Exactly solvable pieces for the spin-1/2 Heisenberg model on the pendant-spin hexagonal close-packed lattice, J = (1, 1, 1)

Spins 1/2 sit on the infinite hexagonal close-packed lattice with one extra site hanging from every site. Its 3D cell has four sites (A1, A2, B1, B2), and A1(1,0,0) is A1 shifted by (1,0,0) cells. Each cell's 14 bonds form three symmetry classes:
class 1, J₁ = 1: A1–A1(1,0,0), A1–A1(0,1,0), A1–A1(1,1,0), A2–A2(1,0,0), A2–A2(0,1,0), A2–A2(1,1,0) (in a layer, making sheets)
class 2, J₂ = 1: A1–A2, A1–A2(−1,0,0), A1–A2(0,1,0), A1–A2(0,0,−1), A1–A2(−1,0,−1), A1–A2(0,1,−1) (between layers, making a connected net)
class 3, J₃ = 1: A1–B1, A2–B2 (to the pendant sites, making dimers)
H = Σ J Sᵢ·Sⱼ counts each bond once, with ħ = 1. Bound the ground-state energy per site, e.

Decimal bounds are rounded outwards (lower ones down, upper ones up). Gaps and percentages come from the printed numbers.

Let cₖ be the mean of ⟨S·S⟩ over class k. The classes have 3/2, 3/2 and 1/2 bonds per site, so e = (3/2)c₁ + (3/2)c₂ + (1/2)c₃. An operator inequality on a small piece, averaged over its symmetry copies, constrains c₁, c₂ and c₃ in any state. Minimizing e under such constraints gives a lower bound. A piece's sites are numbered as listed, and a sum of spins shares its letter with its quantum number.

Single bonds allow −3/4 ≤ c₁, c₂, c₃ ≤ 1/4, so e ≥ −21/8, with the optimum c = (−3/4, −3/4, −3/4).

Stars.
(a) On the seven-arm star {A1, A2, B1, A2(−1,0,0), A2(0,1,0), A2(0,0,−1), A2(−1,0,−1), A2(0,1,−1)}, K = S₂+…+S₈ and T = S₁+K give S₁·K = (1/2)T(T+1) − (1/2)K(K+1) − 3/8, with minimum −9/4 at (K, T) = (7/2, 3) (next −7/4 at (5/2, 2), then −5/4 at (3/2, 1)). Its bonds 1–2, 1–4, 1–5, 1–6, 1–7, 1–8 (class 2) and 1–3 (class 3) give 6c₂ + c₃ ≥ −9/4, which the last optimum's −21/4 violates.
(b) The seven-arm star {A1, B1, A1(1,0,0), A1(−1,0,0), A1(0,1,0), A1(0,−1,0), A1(1,1,0), A1(−1,−1,0)} has the levels of (a). Its bonds 1–3, 1–4, 1–5, 1–6, 1–7, 1–8 (class 1) and 1–2 (class 3) give 6c₁ + c₃ ≥ −9/4, which the last optimum's −21/4 violates.
By (a) and (b), e = (1/4)(6c₂ + c₃) + (1/4)(6c₁ + c₃) ≥ −9/16 − 9/16 = −9/8, now at c = (−1/4, −1/4, −3/4).

Simplices gain nothing, as c = (−1/4, −1/4, −3/4) still satisfies all 3 inequalities kept for these pieces, which aren't listed here.

Complete multipartite pieces.
(c) On the triangular bipyramid {A1, A1(1,0,0), A1(0,−1,0), A2, A2(0,0,−1)}, K = S₄+S₅ and T = S₁+S₂+S₃+K give S₁·S₂ + S₁·S₃ + S₁·K + S₂·S₃ + S₂·K + S₃·K = (1/2)T(T+1) − (1/2)K(K+1) − 9/8, with minimum −7/4 at (K, T) = (1, 1/2) (next −3/4 at (0, 1/2), then −1/4 at (1, 3/2)). Its bonds 1–2, 1–3, 2–3 (class 1) and 1–4, 1–5, 2–4, 2–5, 3–4, 3–5 (class 2) give 3c₁ + 6c₂ ≥ −7/4, which the last optimum's −9/4 violates.
By c₃ ≥ −3/4, (b) and (c), e = (3/8)c₃ + (1/8)(6c₁ + c₃) + (1/4)(3c₁ + 6c₂) ≥ −9/32 − 9/32 − 7/16 = −1, now at c = (−1/4, −1/6, −3/4).

Pieces with weighted inner bonds.
(d) On the 8-site piece {A1, B1, A1(1,0,0), A1(0,−1,0), A1(−1,0,0), A1(−1,−1,0), A1(0,1,0), A1(1,1,0)}, K = S₃+S₄, L = S₅+S₆, M = S₇+S₈, N = S₂+K+L+M and T = S₁+N give 2S₁·N + S₇·S₈ + S₅·S₆ + S₃·S₄ = T(T+1) − N(N+1) + (1/2)M(M+1) + (1/2)L(L+1) + (1/2)K(K+1) − 3, with minimum −15/4 at (K, L, M, N, T) = (0, 0, 0, 1/2, 0), (0, 0, 1, 3/2, 1), (0, 1, 1, 5/2, 2) and (1, 1, 1, 7/2, 3) (next −11/4), up to swapping like groups of sites. Its bonds 1–3, 1–4, 1–5, 1–6, 1–7, 1–8, 3–4, 5–6, 7–8 (class 1) and 1–2 (class 3), counted with their weights, give 15c₁ + 2c₃ ≥ −15/4, which the last optimum's −21/4 violates.
(e) On the 8-site piece {A1, B1, A2, A2(−1,0,0), A2(0,1,0), A2(0,0,−1), A2(−1,0,−1), A2(0,1,−1)}, K = S₃+S₄+S₅, L = S₆+S₇+S₈, M = S₂+K+L and T = S₁+M give 3S₁·M + S₆·S₇ + S₆·S₈ + S₇·S₈ + S₃·S₄ + S₃·S₅ + S₄·S₅ = (3/2)T(T+1) − (3/2)M(M+1) + (1/2)L(L+1) + (1/2)K(K+1) − 27/8, with minimum −21/4 at (K, L, M, T) = (1/2, 1/2, 3/2, 1), (1/2, 3/2, 5/2, 2) and (3/2, 3/2, 7/2, 3) (next −15/4), up to swapping like groups of sites. Its six class-1, six class-2 and one class-3 bonds, counted with their weights, give 6c₁ + 18c₂ + 3c₃ ≥ −21/4, which the last optimum's −27/4 violates.
By c₃ ≥ −3/4, (d) and (e), e = (7/60)c₃ + (1/15)(15c₁ + 2c₃) + (1/12)(6c₁ + 18c₂ + 3c₃) ≥ −7/80 − 1/4 − 7/16 = −31/40, now at c = (−3/20, −7/60, −3/4).

Trial states give upper bounds.
Put A2 and B1 down and A1 and B2 up, reversing with each step along the second axis. Then 4 of 6, 4 of 6 and 2 of 2 bonds are antiparallel, so c = (−1/12, −1/12, −1/4) and e ≤ −3/8 = −0.375.
On each antiparallel bond, with i up and j down, now apply exp(−2iθ SˣᵢSʸⱼ), and write s = sin θ, u = cos θ. These gates commute, and a partner of spin S shortens a site's mean spin by u^(2S). Summing 2S over a site's partners gives m = 9 (A1, A2) and 1 (B1, B2). With g = uᵐ⁻¹, a gated bond's ⟨S·S⟩ is multiplied by gᵢgⱼ + s(gᵢ + gⱼ), and any other's by u^(2S) for each partner that its ends don't share:
  c₁ = (1/12)u¹⁰ − (1/6)u¹⁶ − (1/3)su⁸
  c₂ = (1/12)u¹⁰ − (1/6)u¹⁶ − (1/3)su⁸
  c₃ = −(1/4)u⁸ − (1/4)s − (1/4)su⁸
At s = 0.17, c ≈ (−0.11024, −0.11024, −0.30262) and e ≤ −0.4820.
Or isolate the bonds {A1, B1} and {A2, B2}, repeated in every cell. Rotation-averaged ground states make all other bonds vanish. So e ≤ (−2 × 3/4)/4 = −3/8 = −0.375.

Each row keeps the pieces above it, except in the last column. Gaps run from the exact fractions above to the −0.4820 of the gated state, relative to its magnitude.
pieces added | inequalities kept for these pieces (the strongest for each left side) | e ≥ | gap | e ≥ from these and single bonds
single bonds | 6 | −2.6250 | 445% | −2.6250
stars | 13 | −1.1250 | 133% | −1.1250
simplices | 3 | −1.1250 | 133% | −1.1250
complete multipartite pieces | 6 | −1.0000 | 107% | −1.1250
pieces with weighted inner bonds | 60 | −0.7750 | 61% | −0.7750
The last column also rests on:
  3c₁ ≥ −3/4, from equal weights on the triangle {A1, A1(1,0,0), A1(1,1,0)}
  c₁ + 2c₂ ≥ −3/4, from equal weights on the triangle {A1, A2, A2(0,1,0)}
  4c₁ + 4c₂ ≥ −2, from equal weights on the square pyramid {A2, A1, A2(1,1,0), A1(1,0,0), A2(0,1,0)}
  for simplices, e = (1/2)c₃ + (1/4)(3c₁) + (3/4)(c₁ + 2c₂) ≥ −3/8 − 3/16 − 9/16 = −9/8
  for complete multipartite pieces, e = (1/2)c₃ + (3/8)(4c₁ + 4c₂) ≥ −3/8 − 3/4 = −9/8
Of the inequalities kept in all rows together, 74 aren't printed above, as no bound in the table needs them.

So −0.7750 ≤ e ≤ −0.4820. The gated state leaves slack 0.4474 in c₃ ≥ −3/4, 1.4912 in (d) and 1.6964 in (e). Multiplied by 7/60, 1/15 and 1/12, that is 18%, 34% and 48% of the gap of 0.2930. With e ≤ −0.4820, single bonds and the lettered inequalities force −0.284 ≤ c₁ ≤ 0.143; −0.274 ≤ c₂ ≤ 0.079.

Varying J₃ alone also uses:
  18c₁ + 16c₂ ≥ −13/2, from weights 6 (1–2), 3 (1–3, 1–4, 1–5, 1–6, 2–3, 2–4, 2–5, 2–6) and 2 (4–5, 4–6) on the 6-site piece {A1, A1(1,0,0), A1(1,1,0), A1(0,−1,0), A2, A2(0,0,−1)}
  6c₁ + 18c₂ ≥ −9/2, from weights 3 (1–2, 1–3, 1–4, 1–5, 1–6, 1–7) and 1 (2–3, 2–4, 3–4, 5–6, 5–7, 6–7) on the 7-site piece {A1, A2, A2(−1,0,0), A2(0,1,0), A2(0,0,−1), A2(−1,0,−1), A2(0,1,−1)}
The bound is then a broken line:
J₃ | optimal c | e ≥
0 to 3/38 | (−15/76, −7/38, −1/4) | −87/152 − (1/8)J₃
3/38 to 23/30 | (−41/196, −67/392, −15/49) | −447/784 − (15/98)J₃
23/30 to 2 | (−3/20, −7/60, −3/4) | −2/5 − (3/8)J₃